A one-dimensional cluster A₃B₂ with contact forces

The real line holds three bosons A of mass 2 and two bosons B of mass 5. H = Σpᵢ²/2mᵢ + Σgᵢⱼδ(xᵢ − xⱼ) over ten pairs (ħ = 1), where g(AA) = 0, g(AB) = −1 and g(BB) = −1. Is A₃B₂ stable, and where is the bottom E of its spectrum?

Decimal bounds, including those on the margin of stability, are rounded outwards (lower ones down, upper ones up). Percentages come from the printed bounds.

A pair of reduced mass μ has the cusp exp(−κ|x|), with κ = −μg: κ(AA) = 0 × 1 = 0, κ(AB) = 1 × 10/7 = 10/7 and κ(BB) = 1 × 5/2 = 5/2. So AB is bound at −½ × 10/7 × 1 = −5/7 and B₂ is bound at −½ × 5/2 × 1 = −5/4.

Hall–Post: the internal kinetic energy is the sum of the pairs' relative ones with weights (mᵢ + mⱼ)/16, and each weight divides that pair's energy. That gives E ≥ −6 × (5/7)/(7/16) − (5/4)/(5/8) = −578/49 ≥ −11.7960.

Barta: E is at least the least Hψ/ψ of any positive ψ. The product ψ of the ten cusps cancels every δ, and decays in each gap at the rate a = Σκ of the pairs spanning it. With vᵢ = −∂ᵢ ln ψ/mᵢ, the six orderings up to reflection have
ordering | a | v | Hψ/ψ = −Σ½mv² | probability, rounded to sum to 1
AAABB | 20/7, 40/7, 60/7, 95/14 | −10/7, −10/7, −10/7, 5/14, 19/14 | −100/49 − 100/49 − 100/49 − 125/392 − 1805/392 = −2165/196 | 0.1280
AABAB | 20/7, 40/7, 95/14, 95/14 | −10/7, −10/7, −3/14, 0, 19/14 | −100/49 − 100/49 − 45/392 − 1805/392 = −1725/196 | 0.1617
AABBA | 20/7, 40/7, 95/14, 20/7 | −10/7, −10/7, −3/14, 11/14, 10/7 | −100/49 − 100/49 − 45/392 − 605/392 − 100/49 = −1525/196 | 0.3839
ABAAB | 20/7, 95/14, 95/14, 95/14 | −10/7, −11/14, 0, 0, 19/14 | −100/49 − 605/392 − 1805/392 = −1605/196 | 0.1361
ABABA | 20/7, 95/14, 95/14, 20/7 | −10/7, −11/14, 0, 11/14, 10/7 | −100/49 − 605/392 − 605/392 − 100/49 = −1405/196 | 0.1617
BAAAB | 95/14, 95/14, 95/14, 95/14 | −19/14, 0, 0, 0, 19/14 | −1805/392 − 1805/392 = −1805/196 | 0.0286
The least value, in AAABB, proves E ≥ −2165/196 ≥ −11.0460. The probabilities go as 1/Πa, halved for ABABA and BAAAB with no separate mirror image, and averaging with their unrounded values gives E ≤ −8.3609.

The v need not be a gradient. Squaring ∂ᵢ + mᵢvᵢ proves E ≥ −max Σ½mv² whenever the separation speeds of two neighbours, before and after their exchange, add up to at least −2g: 0 for AA, 2 for AB and 2 for BB. The optimum rounds to this, with v reversed and negated in mirror images.
ordering | v | Σ½mv²
AAABB | −1.22, −1.22, −1.22, 0.24, 1.24 | 8.4532
AABAB | −1.38, −1.38, −0.32, 0.22, 1.32 | 8.4692
AABBA | −1.44, −1.44, −0.25, 0.75, 1.65 | 8.4322
ABAAB | −1.52, −0.82, 0.12, 0.12, 1.33 | 8.44245
ABABA | −1.6, −0.81, 0, 0.81, 1.6 | 8.4005
BAAAB | −1.3, 0, 0, 0, 1.3 | 8.45
In AABBA, for instance, AA has 2 × 0 = 0, AB has 1.19 + 0.81 = 2 with ABABA, BB has 2 × 1 = 2 and BA has 0.9 + 1.1 = 2 with AABAB. Hence E ≥ −8.4692.

For an upper bound, let the rate in a gap depend freely on the two groups that it separates: a = 3 for A–A₂B₂, 6.6 for B–A₃B, 5.7 for A₂–AB₂, 6.9 for AB–A₂B and 8.1 for B₂–A₃.
ordering | probability | v | Σ½mv² | contacts Σga
AAABB | 0.1426 | −1.5, −1.35, −1.2, 0.3, 1.32 | 10.09 | −8.1 − 6.6 = −14.7
AABAB | 0.1674 | −1.5, −1.35, −0.24, 0.15, 1.32 | 8.595 | −5.7 − 6.9 − 6.6 = −19.2
AABBA | 0.3682 | −1.5, −1.35, −0.24, 0.78, 1.5 | 7.988 | −5.7 − 6.9 − 3 = −15.6
ABAAB | 0.1383 | −1.5, −0.78, 0, 0.15, 1.32 | 8.150 | −3 − 6.9 − 6.6 = −16.5
ABABA | 0.1521 | −1.5, −0.78, 0, 0.78, 1.5 | 7.542 | −3 − 6.9 − 6.9 − 3 = −19.8
BAAAB | 0.0314 | −1.32, −0.15, 0, 0.15, 1.32 | 8.757 | −6.6 − 6.6 = −13.2
The unrounded entries give E ≤ −8.3937, and sums of 3, 8 and 24 such functions, with identical particles told apart and then symmetrized, give −8.4045, −8.4099 and −8.4131 (5.8 s).

Against E ≤ −8.4131, relative gaps are 40% for Hall–Post, 31% for Barta and 0.32% for the unrounded v, whose bound is −8.4397 (20 ms). Uncertified, the optimum's multipliers (and the trial state) give probability 0.351 (0.360) to AABBA, 0.175 (0.173) to AABAB and 0.169 (0.154) to AAABB, the trial state's three likeliest orderings, while ⟨δ⟩ is 1.36 (1.39) for AA, 2.23 (2.22) for AB and 3.51 (3.52) for BB.

The same bound on the fragments gives thresholds of at least −5.9488 for A + A₂B₂, at least −3.5418 for A₂ + AB₂, at least −2.2254 for B + A₃B, at least −2.1733 for AB + A₂B and −5/4 for B₂ + A₃. So A₃B₂ is stable, by at least 2.4643, or about 29% of |E|.